Young-diagram inequalities for the SU(3) branched chain

For each n ∈ ℤ, the sites aₙ, bₙ and cₙ have three states (colours), P swaps two sites, and

H = Σₙ [4 [P(aₙ, cₙ) + P(cₙ, aₙ₊₁)] + 3 P(aₙ, bₙ)].

Bound the ground-state energy per cell, e, in exact rationals.

Bounds and percentage ranges are rounded outwards (lower ends down, upper ends up), but values after ≈ are rounded to the nearest. The gap and percentages come from the printed bounds.

Averaged over n, let x = ⟨P(aₙ, cₙ) + P(cₙ, aₙ₊₁)⟩/2 and y = ⟨P(aₙ, bₙ)⟩, so that e = 8x + 3y. A block here is two groups of sites, with one coupling inside each and one between them. The sum P(A) of all swaps in a group equals Σ(column − row) over the boxes of its Young diagram, which has at most three rows and is written by row lengths. The swaps across are P(A; B) = P(A ∪ B) − P(A) − P(B), and α⊗β → γ gives the diagrams of A, B and A ∪ B. A block's lowest level, averaged over its images under the lattice's symmetries, is a linear inequality on the means, and a linear program combines these.

Single bonds give x ≥ −1 and y ≥ −1, so e ≥ −8 − 3 = −11. Such blocks of three gain nothing in x and y alone.

Blocks of four sites:
- P(c₁, b₂, c₂; a₂) is least for [21]⊗[1] → [211], at −2 − 0 = −2, so 2x + y ≥ −2 (the last optimum had −3).
Then e = 2x + 3(2x + y) ≥ −2 − 6 = −8. An optimal point is x = −1, y = 0. Such blocks of five or six gain nothing in x and y alone.

Bring in the uncoupled p = ⟨P(aₙ, aₙ₊₁)⟩, which must cancel in the end:
- P(c₁, b₂, c₂, a₃; a₂) is least for [22]⊗[1] → [221], at −2 − 0 = −2, tied with [31]⊗[1] → [311], so 2x + y + p ≥ −2.
- 2P(a₁, a₂; c₁) − P(a₁, a₂) is least for [11]⊗[1] → [111], at 2(−3 + 1) − (−1) = −3, tied with [2]⊗[1] → [21], so 4x − p ≥ −3.
Then e = (5/2)(2x + y) + (1/2)(2x + y + p) + (1/2)(4x − p) ≥ −5 − 1 − 3/2 = −15/2 = −7.5. An optimal point is x = −3/4, y = −1/2, p = 0.

All two-group blocks of up to six among seven consecutive sites (ordered a₁, b₁, c₁, a₂, …), with 13 unknowns, give e ≥ −311/42 ≈ −7.4048 from 6 inequalities, a separate certificate that is not printed. The uncoupled p was picked with hindsight, by trying subsets of the means in this program's certificate.

From above, take products of antisymmetrized blocks. A swap is −1 inside one, and between blocks its mean is the chance of equal colours. Periods of 1, 2, 3 and 4 cells were searched.
- Single sites, repeated every cell: give colour 1 to a₁ and colour 2 to b₁, c₁. Then x = 0 and y = 0, so e ≤ 0.
- Pairs, repeated every cell: antisymmetrize a₁b₁ in colours {1, 2}; give colour 3 to c₁. Then x = 0 and y = −1, so e ≤ −3.
- Up to three sites, repeated every cell: antisymmetrize a₁b₁c₁ in a singlet. Then x = (1/3 − 1)/2 = −1/3 and y = −1, so e ≤ −17/3 ≈ −5.6667.

Numerically, weighted clusters of 9 sites certify e ≥ −6.909 (0.8 s for the best cluster tried), and a matrix-product state of bond dimension 32 certifies e ≤ −6.741 (1 s). The gap between the rational bounds −311/42 (from all two-group blocks) and −17/3 is 1.74, about 17% of the best upper bound's depth below the infinite-temperature energy of 11/3. By the numerical bounds, the rational lower bound's own error is 28 to 39% of that gap.

The matrix-product state has x = −0.5295, y = −0.8351 and p = 0.3702 (uncertified). Its excess over −15/2 is the sum of each inequality's slack times its multiplier:

inequality | slack | multiplier | product
2x + y ≥ −2 | 0.1059 | 5/2 | 0.2648
2x + y + p ≥ −2 | 0.4761 | 1/2 | 0.2381
4x − p ≥ −3 | 0.5118 | 1/2 | 0.2559

These products, from the rounded means, add up to 0.7588.

With coupling J on the y bonds, e = 8x + Jy. Leaving out the uncoupled pairs, the inequalities above give:

J | optimal x, y | e ≥
0 to 4 | −1, 0 | −8
4 to 16 | −1/2, −1 | −4 − J